Stark shift of N-fluorodimethylamine at 200 kV/cm

Treat N-fluorodimethylamine (SMILES CN(C)F) as a rigid rotor with principal axes a, b and c, ignoring nuclear spin and any torsion or inversion (whose tunnelling can average away a component of a real dipole). Its calculated dipole (B3LYP/def2-SVPD) is 2.3 D along the b axis and 0.66 D along the c axis. With no angular momentum about the field, a state is a function of the field's direction n = (x, y, z) in the frame (a, b, c). In GHz, with its rounded rotational constants, a coupling of 0.5034 per D·kV/cm and L = −i n×∇ on the unit sphere,

H = 9.39 L_x² + 8.93 L_y² + 5.15 L_z² − 232y − 66z.

Bound its lowest eigenvalue E, and how well 200 kV/cm orients the dipole. All claims are about this model, not about experiment.

Bounds, including derived ones and any figure marked "at least", are rounded outwards (lower ones down, upper ones up), and the field term's minimum is rounded down. Gaps and percentages come from the printed bounds.

The field term alone gives E ≥ −241.206. To use the kinetic energy, take Barta's bound E ≥ min Hψ/ψ with ψ = exp(k·n). The linear part of this local energy is (14.54k_y − 232)y + (18.32k_z − 66)z, when k_x = 0, and the rest is −9.39(n×k)_x² − 8.93(n×k)_y² − 5.15(n×k)_z². Cancelling the linear part, with k ≈ (0, 16, 3.6), proves E ≥ −2513, worse than before. The better choice k = (0, 3.26, 0.88) has

Hψ/ψ ≈ −184.6y − 49.878z − 61.648x² − 7.272y² + 53.876yz − 99.793z².

Add 107.12(x² + y² + z² − 1), which is zero, and complete the squares:

45.47x² + 99.85(y + 0.2698z − 0.9244)² + 0.05924(z − 0.6363)² − 192.466.

Done in exact fractions, this gives E ≥ −192.47.

From above, k = (0, 3.9, 1.04) has |⟨n⟩| = coth 2|k| − 1/(2|k|) = 0.8761239, with |k| = 4.036285, and energy (0.8761239/4.036285)(7.27·3.9² + 9.16·1.04² − 232·3.9 − 66·1.04). Hence E ≤ −185.14.

For a convergent ladder, keep the spherical harmonics up to J, and within the rest replace the field term by its minimum, about −241.206. That lowers H and leaves only shell J + 1 coupled; higher shells lie above 5.15(J + 2)(J + 3) − 241.206. At J = 0 the coupled levels solve E = −232²/[3(−226.7 − E)] − 66²/[3(−222.9 − E)], the rest of shell 1 lies at −227.1, and the bound is the least of all these.

J | lower | Ritz (upper) | gap/|E| | time
0 | −293 | 0 | 158% | 5 ms
1 | −271 | −132 | 75% | 6 ms
2 | −237 | −170 | 36% | 6 ms
3 | −202 | −182 | 11% | 7 ms
4 | −186.8 | −185.0 | 0.97% | 7 ms
5 | −185.60 | −185.48 | 0.065% | 9 ms
6 | −185.5335 | −185.5272 | 0.0034% | 10 ms
7 | −185.53071 | −185.53044 | 0.00015% | 20 ms
8 | −185.53061 | −185.53059 | 1.1×10⁻⁵% | 20 ms

So the exponentials miss E by 3.7% from below and 0.21% from above, and the ladder passes them at J = 4 and J = 5. Second-order perturbation theory, −(232²/14.54 + 66²/18.32)/3 = −1313, is too low by at least 1100. Harmonic libration about the field, with quanta 51.20 and 67.30, gives half their sum less 241.206, or −182, too high by at least 3.5. Taken alone, the dipole along b gives [−177.98, −177.97] and the dipole along c gives [−36.005, −36.004]; their sum is too low by at least 28.

E is concave in the field, and its slope against the relative field is −√(232² + 66²)⟨cos⟩, for the angle between dipole and field. At 198 and 202 kV/cm it is at least −183.4161 and −187.6467, against at most −185.5305 midway. So (−183.4161 + 185.5305)/0.01 ≤ √(232² + 66²)⟨cos⟩ ≤ (−185.5305 + 187.6467)/0.01, and for N-fluorodimethylamine ⟨cos⟩ lies in [0.87659, 0.87735]. The last Ritz state has ⟨n⟩ = (0, 0.848, 0.225), uncertified, for a dipole along (0, 0.962, 0.274). The next eigenvalue of this H, 14.08 above E without a field, lies in [−132.3105, −132.3102] by the last row's matrices, which is 53.2200 to 53.2205 above it.

Gaps and ratios use the printed bounds unless stated. Intermediate decimals and uncertified values are each rounded from full precision. The comparisons with E use the table's best bounds, which are tighter than the worked exponentials'.